Extinction rate of branching run-and-tumble particles

Each site of an infinite chain is empty (0) or holds a particle (moving right, R, or left, L). Strings of adjacent sites change as follows:
R → 0 and L → 0 at rate 1 each
R0 → 0R and 0L → L0 at rate 1.5 each
R → L and L → R at rate 1 each
R0 → RR and 0L → LL at rate 0.25 each
0R → LR and L0 → LR at rate 0.25 each
Bound the gap α above the empty state: the supremum of the rates at which the mean particle number decays exponentially from every finite start.

Bounds are rounded outwards (lower ones down, upper ones up). Percentages come from the printed bounds.

Let [w] count the occurrences of a pattern w, with * for any site, and let a prime denote the expected rate of change. Empty sites can be eliminated, as in [R0] = [R] − [RL] − [RR]. Then
[L]′ = −1.75[L] + 1.25[R] − 0.25[LL] − 0.25[LR] − 0.25[RL] − 0.25[RR]
[R]′ = 1.25[L] − 1.75[R] − 0.25[LL] − 0.25[LR] − 0.25[RL] − 0.25[RR]
[LL]′ = 0.25[L] − 5.75[LL] + [LR] + 0.75[RL] + 1.75[L*L] + 0.25[L*R] − 0.25[LLL] − 0.25[LLR] − 1.75[LRL] − 0.25[LRR] + 1.5[RLL]
[LR]′ = 0.25[L] + 0.25[R] + 0.75[LL] − 7.5[LR] + 0.75[RR] + 1.5[LLR] + 1.5[LRL] + 1.5[LRR] + 1.5[RLR]
[RL]′ = [LL] − 4[RL] + [RR] + 0.25[L*L] − 0.25[LLL] − 0.25[LRL] + 3.5[R*L] + 0.25[R*R] − 3.5[RLL] − 0.25[RLR] − 3.5[RRL] − 0.25[RRR]
[RR]′ = 0.25[R] + [LR] + 0.75[RL] − 5.75[RR] + 0.25[L*R] − 0.25[LLR] − 0.25[LRR] + 1.75[R*R] − 1.75[RLR] + 1.5[RRL] − 0.25[RRR]

Lower bounds. These equations need not close. It is enough to find a combination F, at least a multiple of the particle number, with F′ ≤ −γF in every finite configuration; then α ≥ γ.
- F = [L] + [R] has F′ = −0.5[L] − 0.5[R] − 0.5[LL] − 0.5[LR] − 0.5[RL] − 0.5[RR]. On the configurations R, L, RR, RL, LR, LL, −F′/F is 0.50, 0.50, 0.75, 0.75, 0.75, 0.75. In general −F′ − 0.5F = 0.5[RR] + 0.5[RL] + 0.5[LR] + 0.5[LL] ≥ 0, so α ≥ 0.5.
- F = 20[L] + 20[R] − 3[LL] − 2[LR] − 4[RL] − 3[RR] = 17[R] + 17[L] + 2[0R] + 3[0L] + [R0] has F′ = −11.25[L] − 11.25[R] + 1.75[LL] − [LR] + 1.5[RL] + 1.75[RR] − 6.25[L*L] − 1.5[L*R] + 1.75[LLL] − 1.5[LLR] + 3.25[LRL] − 1.5[LRR] − 14[R*L] − 6.25[R*R] + 9.5[RLL] + 3.25[RLR] + 9.5[RRL] + 1.75[RRR]. On the configurations R, L, RR, RL, LR, LL, −F′/F is 0.56, 0.56, 0.56, 0.58, 0.62, 0.56. In general −F′ − 0.56F = 0.03[RR] + 0.84[RL] + 2.22[LR] + 0.03[LL] + 0.05[0R0] + 0.05[0L0] + 6.25[R0R] + 14[R0L] + 4.45[RRR] + 4.45[RRL] + 2.95[RLR] + 4.45[RLL] + 1.5[L0R] + 6.25[L0L] + 2.95[LRR] + 2.95[LRL] + 2.95[LLR] + 4.45[LLL] ≥ 0, so α ≥ 0.56.

Upper bounds. Ending the process once its particles span more than 2 sites only speeds the decay. The shapes R, L, RR, RL, LR, LL then have the generator G = [[−2.5,1,0.25,0,0.25,0], [1,−2.5,0,0,0.25,0.25], [2,0,−6,1,1,0], [1,1,1,−4.5,0,1], [1,1,1,0,−7.5,1], [0,2,0,1,1,−6]]. The vector f = (10, 10, 7, 10, 5, 7) has −Gf = (12, 12, 7, 11, 3.5, 7) ≤ 1.20f, so α ≤ 1.20. Widths 1, 2, 3, 5, 7 with f optimized give 1.50, 1.18, 0.964, 0.759, 0.673 (the last in 2 s).

An F with F′ ≥ −γF likewise gives α ≤ γ. Linear programs over the patterns up to each length, verified in integers, give:
length | α ≥ | α ≤ | seconds
1 | 0.500 | 1.00 | 0.2
2 | 0.567 | 0.842 | 0.2
3 | 0.587 | 0.744 | 0.3
4 | 0.593 | 0.692 | 0.7
5 | 0.596 | 0.659 | 8

So 0.596 ≤ α ≤ 0.659, a width of 9.6% of the upper bound. Counts of single sites reach 76% of the upper bound.